Is there a gap in a chain that penalizes one entangled pair state?

Each site of an infinite chain has the states |0⟩, |1⟩, |2⟩, and H = Σhᵢ, where hᵢ acts on 2 consecutive sites as P₁, the projector on
P₁: |02⟩ − 3|10⟩ − |21⟩
Bound Δ, the infimum of the positive spectrum over all finite defects and domain walls between zero-energy states.

All bounds are rounded outwards (lower ones down, upper ones up). The percentage after “at least” comes from the printed bounds, and is rounded down.

Up to period 3, the repeating patterns on which no term acts are 0, 1, 2 and 012.

Upper bounds. H maps a finite defect in such patterns only to other shapes and positions of it, and any positive level among these is at least Δ (z is the Bloch phase per step, tried at ±1). A search of hundreds of defects for low levels gave these examples:
- …000 2 111… and …000 10 111… form a closed class, which travels in steps of 1. On it 11H = [[2−z−z⁻¹,−3+3z⁻¹], [−3+3z,9]]. At z = 1 there is 1 zero mode, and the next level is 9/11.
- …111 0 222… and …111 21 222… form a closed class, which travels in steps of 1. On it 11H = [[10−3z−3z⁻¹,3−z⁻¹], [3−z,1]]. At z = 1 there is 1 zero mode, and the next level is 5/11.

On 3 sites, h₁+h₂ splits the strings on which it acts into connected classes:
002 010 021 101 211: [[1,−3,−1,0,0], [−3,9,3,0,0], [−1,3,2,−3,−1], [0,0,−3,9,3], [0,0,−1,3,1]]/11, eigenvalues 0 (×3), 10/11, 12/11
020 100 202 210 221 (and 1 more with this spectrum): [[1,−3,0,−1,0], [−3,9,0,3,0], [0,0,1,−3,−1], [−1,3,−3,10,3], [0,0,−1,3,1]]/11, eigenvalues 0 (×3), 8/11, 14/11

Lower bounds. Let εₘ be the least nonzero level of m consecutive terms with open ends. Terms more than 1 apart commute, so their products are ≥ 0, and ‖h‖ ≤ 1. Squaring the block and adding its translates, as Knabe did, then gives Δ ≥ (mεₘ − 1)/(m − 1). A semidefinite program also finds a γ for which H² − γH splits into positive m-term pieces and positive distant products, so Δ ≥ γ.
m | largest matrix | εₘ ≥ | in the class of | Knabe | unknowns in the program | γ | seconds
2 | 5 | 8/11 | 020 | 5/11 | 1 | 5/11 | 0.01
3 | 15 | 0.6143 | 0200 | 0.421 | – | not run | <0.01
4 | 29 | 0.5587 | 02000 | 0.4116 | – | not run | 0.01
5 | 87 | 0.5276 | 020000 | 0.4095 | – | not run | 0.04
6 | 181 | 0.5085 | 0200000 | 0.4102 | – | not run | 0.2

A short certificate, checked exactly, is M = {h₁,h₂} + (3/11)h₁ + (3/11)h₂ ≥ 0, with h² = h. The anticommutators have total weight 1 at distance 1, as in H², and farther terms commute and have products ≥ 0. So the translates of M add up to at most H² − (5/11)H, and Δ ≥ 5/11. On each class of connected states on which a term acts, M is
002 010 021 101 211: [[3,−9,−4,3,1], [−9,27,12,−9,−3], [−4,12,8,−12,−4], [3,−9,−12,27,9], [1,−3,−4,9,3]]/121, eigenvalues 0 (×3), 20/121, 48/121
020 100 202 210 221 (and 1 more with this spectrum): [[3,−9,3,−12,−3], [−9,27,−9,36,9], [3,−9,3,−12,−3], [−12,36,−12,48,12], [−3,9,−3,12,3]]/121, eigenvalues 0 (×4), 84/121

The certificate meets the last defect's level, so Δ = 5/11 exactly. The level ε₆ exceeds Δ by at least 11%.